An electron in an island with two mirror planes and 9 facets

In nm, the crystal is cut out by z ≥ 0, x ≤ 4, x + y ≤ 5 and y + z ≤ 4, with their images under sign changes of x and y. Bound the lowest eigenvalue λ of the continuum −∇² with hard walls, and the confinement energy 38.1λ/m meV for an effective mass of m = 0.13 electron masses.

Bounds are rounded outwards (lower ones down, upper ones up). Gaps, percentages and energies in meV come from the printed bounds.

facet | copies | corners | area | distance from (0, 0, 3/2) | copies×area/distance
z = 0 | 1 | (−4, −1, 0), (−1, −4, 0), (1, −4, 0), (4, −1, 0), (4, 1, 0), (1, 4, 0), (−1, 4, 0), (−4, 1, 0) | 46 | 3/2 | 92/3
x = 4 | 2 | (4, −1, 0), (4, 1, 0), (4, 1, 3), (4, 0, 4), (4, −1, 3) | 7 | 4 | 7/2
x + y = 5 | 4 | (4, 1, 0), (1, 4, 0), (4, 1, 3) | 9√2/2 | 5√2/2 | 36/5
y + z = 4 | 2 | (−1, 4, 0), (−4, 1, 3), (−4, 0, 4), (4, 0, 4), (4, 1, 3), (1, 4, 0) | 23√2 | 5√2/4 | 184/5

The volume is 23 + 56/3 + 30 + 115/3 = 110, and a ball of that volume has a lower level (Faber–Krahn), so λ ≥ 1.117. A trial state that is constant on scaled copies of the surface gives λ ≤ π²Σ(area/distance)/(3×volume) ≈ π²×78.167/(3×110.00), at most 2.338.

The section at height z has the area S = 46 − 4z − 2z² for 0 ≤ z ≤ 3 and 64 − 16z for 3 ≤ z ≤ 4. By Faber–Krahn in the plane it costs at least V = (2.4048255…)²π/S, so the lowest level of −f″ + Vf is a lower bound. With each slab's least V, integrate −f″ + Vf = 1.25f downwards from f(4) = 0:

down to z | largest S | V ≥ | −f′/f
3.75 | 4.000 | 4.54 | 4.27
3.5 | 8.000 | 2.27 | 2.21
3.25 | 12.00 | 1.51 | 1.47
3 | 16.00 | 1.13 | 1.05
2.75 | 19.875 | 0.914 | 0.764
2.5 | 23.50 | 0.773 | 0.540
2.25 | 26.875 | 0.676 | 0.347
2 | 30.00 | 0.605 | 0.169
1.75 | 32.88 | 0.552 | −0.0080
1.5 | 35.50 | 0.511 | −0.196
1.25 | 37.88 | 0.479 | −0.412
1 | 40.00 | 0.454 | −0.687
0.75 | 41.88 | 0.433 | −1.08
0.5 | 43.50 | 0.417 | −1.79
0.25 | 44.88 | 0.404 | −3.68
0 | 46.00 | 0.394 | −62

With no node, λ ≥ 1.25. Among states even under x → −x and y → −y, Liu's Crouzeix–Raviart bound (10707 faces) puts the first two levels above 1.53 and 2.52. Given the second, Lehmann–Goerisch turns each Ritz upper bound into a lower one, here with polynomials on 73 tetrahedra:

degree | functions | lower | upper | gap/upper | time
2 | 89 | 1.57 | 1.79 | 12% | 20 ms
3 | 307 | 1.7099 | 1.7151 | 0.30% | 50 ms
4 | 738 | 1.71300 | 1.71361 | 0.036% | 0.1 s
6 | 2531 | 1.713395 | 1.713432 | 0.0022% | 0.7 s

With 1.713395 ≤ λ ≤ 1.713432, the energy is 502.156 to 502.168 meV, of which Faber–Krahn proves 65% and the slices 73%. The lowest level that is odd under x → −x lies in [2.2169, 2.2193], by the same method, so it is 147.55 to 148.27 meV higher. The lowest level that is odd under y → −y lies in [3.2972, 3.3066], by the same method, so it is 464.1 to 467.0 meV higher.